Sums of squares for the gap of a qubit chain with a matrix-product ground state

On an infinite chain with the states |0⟩, |1⟩, Ω has amplitudes ⋯A(s₁)A(s₂)⋯, where
A(0) = [[2,−2], [−3,−1]]
A(1) = [[2,2], [3,1]]
In H = Σhᵢ, each h projects 3 adjacent sites on the kernel of their density matrix in Ω. Bound the bulk gap Δ.

All bounds are rounded outwards (lower ones down, upper ones up). The percentage width comes from the printed bounds, as does the percentage after “at least”, which is rounded down.

The entries of A(s₁)A(s₂)A(s₃) give the 3-site states that occur in Ω:
(1,1): 26|000⟩ + 14|001⟩ − 10|010⟩ + 2|011⟩ + 14|100⟩ − 22|101⟩ + 2|110⟩ + 38|111⟩
(1,2): −18|000⟩ + 18|001⟩ + 2|010⟩ − 2|011⟩ + 10|100⟩ − 10|101⟩ − 26|110⟩ + 26|111⟩
(2,1): −27|000⟩ + 15|001⟩ + 3|010⟩ − 39|011⟩ + 27|100⟩ − 15|101⟩ − 3|110⟩ + 39|111⟩
(2,2): −|000⟩ + |001⟩ + 25|010⟩ − 25|011⟩ + |100⟩ − |101⟩ − 25|110⟩ + 25|111⟩
They span 4 of 8 dimensions. Products of length 2 span all 2×2 matrices and 3 sites have exactly 4 zero-energy states. So on any longer stretch those differ only by their end indices, and Ω is the infinite chain's only one. The range of h is the orthogonal complement, spanned by these vectors:
|000⟩ + |001⟩ − |010⟩ − |011⟩ + |100⟩ + |101⟩ − |110⟩ − |111⟩
3|001⟩ − |011⟩ − 3|100⟩ + |110⟩
2|010⟩ + 2|011⟩ + 3|100⟩ + 3|101⟩ + |110⟩ + |111⟩
2|000⟩ + 7|001⟩ + 12|010⟩ + |011⟩ + 7|100⟩ − 13|101⟩ + |110⟩ − 11|111⟩

The transfer map E(X) = ΣA(s)XA(s)ᵀ is [[8,0,0,8], [0,0,12,4], [0,12,0,4], [18,6,6,2]] on X₁₁,X₁₂,X₂₁,X₂₂. From (x + 12)(x − 20)(x² − 2x − 96) = 0 its top eigenvalue is λ = 20, with left eigenvector L = [[6,3], [3,4]] and right R = [[4,3], [3,6]]. The next in modulus is −12, so the correlation length is 1.96.

One site has density matrix [[28,−39], [−39,82]]/110. A single mode Σₓe^(ikx)(Oₓ − ⟨O⟩)Ω is orthogonal to Ω, so Δ is at most its energy f/S, where f and S are the Fourier sums over all x of ⟨O₀†HOₓ⟩ and of the connected Cₓ = ⟨O₀†Oₓ⟩. Cₓ and S come from unrounded values. Leaving out each O that repeats a bound:
O | ⟨O⟩ | C₀, C₁, C₂ | f | k | S | Δ ≤
|0⟩⟨0| | 14/55 | 574/3025, 123/3025, −0.00625 | 0.310 + 0.168 cos k − 0.0573 cos 2k | π | 0.0712 | 1.19
|0⟩⟨1| | −39/110 | 0.620, −0.0312, 0.0430 | 0.7592 + 0.3946 cos k − 0.1189 cos 2k | π | 0.8709 | 0.283
|1⟩⟨0| | −39/110 | 0.129, −0.0312, 0.0430 | 0.1712 − 0.02595 cos k + 0.01780 cos 2k | π | 0.3800 | 0.566
Optimizing a plane wave of one tensor B that replaces the A's on 1, 2, 3, 4, 5, 6 sites (4, 8, 16, 32, 64, 128 parameters, 0.1 s) gives Δ ≤ 0.2213, 0.2213, 0.2200, 0.2200, 0.2197, 0.2197 at k = π.

Lower bounds. Let εₘ be the least nonzero level of m consecutive terms with open ends. Terms more than 2 apart commute, so their products are ≥ 0, and ‖h‖ ≤ 1. Squaring the block and adding its translates, as Knabe did, then gives Δ ≥ (mεₘ − 2²)/(m − 2), which no length below makes positive. More flexibly, a semidefinite program makes Σᵢⱼhᵢhⱼ/(m − |i − j|) − γΣhᵢ/m + Y⊗1 − 1⊗Y ≥ 0 on the block, where Y acts on the excited states of m − 1 terms, within each class of strings that they connect. Over all translates Y cancels and only distant products are missing, so H² ≥ γH and Δ ≥ γ.
m | largest matrix | εₘ ≥ | unknowns in Y | γ | seconds
3 | 32 | 0.4354 | 78 | 0.0325 | 0.03
4 | 64 | 0.3741 | 406 | 0.174 | 0.1
5 | 128 | 0.3020 | 1830 | 0.200 | 2
6 | 256 | 0.2903 | 7750 | 0.2130 | 76
7 | 512 | 0.2721 | – | not run | 0.2

What mattered at m = 5. Each version of that inequality is limited by a worst block state (uncertified), whose products at distance 0, 1, … add up to about the best γ, in units of its energy. With Y = 0 it has 20, 8, 44, 8, 20% of its energy on successive terms, whereas Y forces equal shares.
version | products by distance | γ
Y = 0 | 1.000, −0.145, −0.975, 0.025, 0.003 | none
no products beyond distance 2 | 1.0000, −0.1699, −0.7742 | 0.0558
full | 1.000, −0.189, −0.651, 0.034, 0.007 | 0.200

So 0.2130 ≤ Δ ≤ 0.2197, a width of 3.0% of the upper bound. The level ε₇ exceeds Δ by at least 23%. A ring of 14 sites has gap 0.219 (uncertified).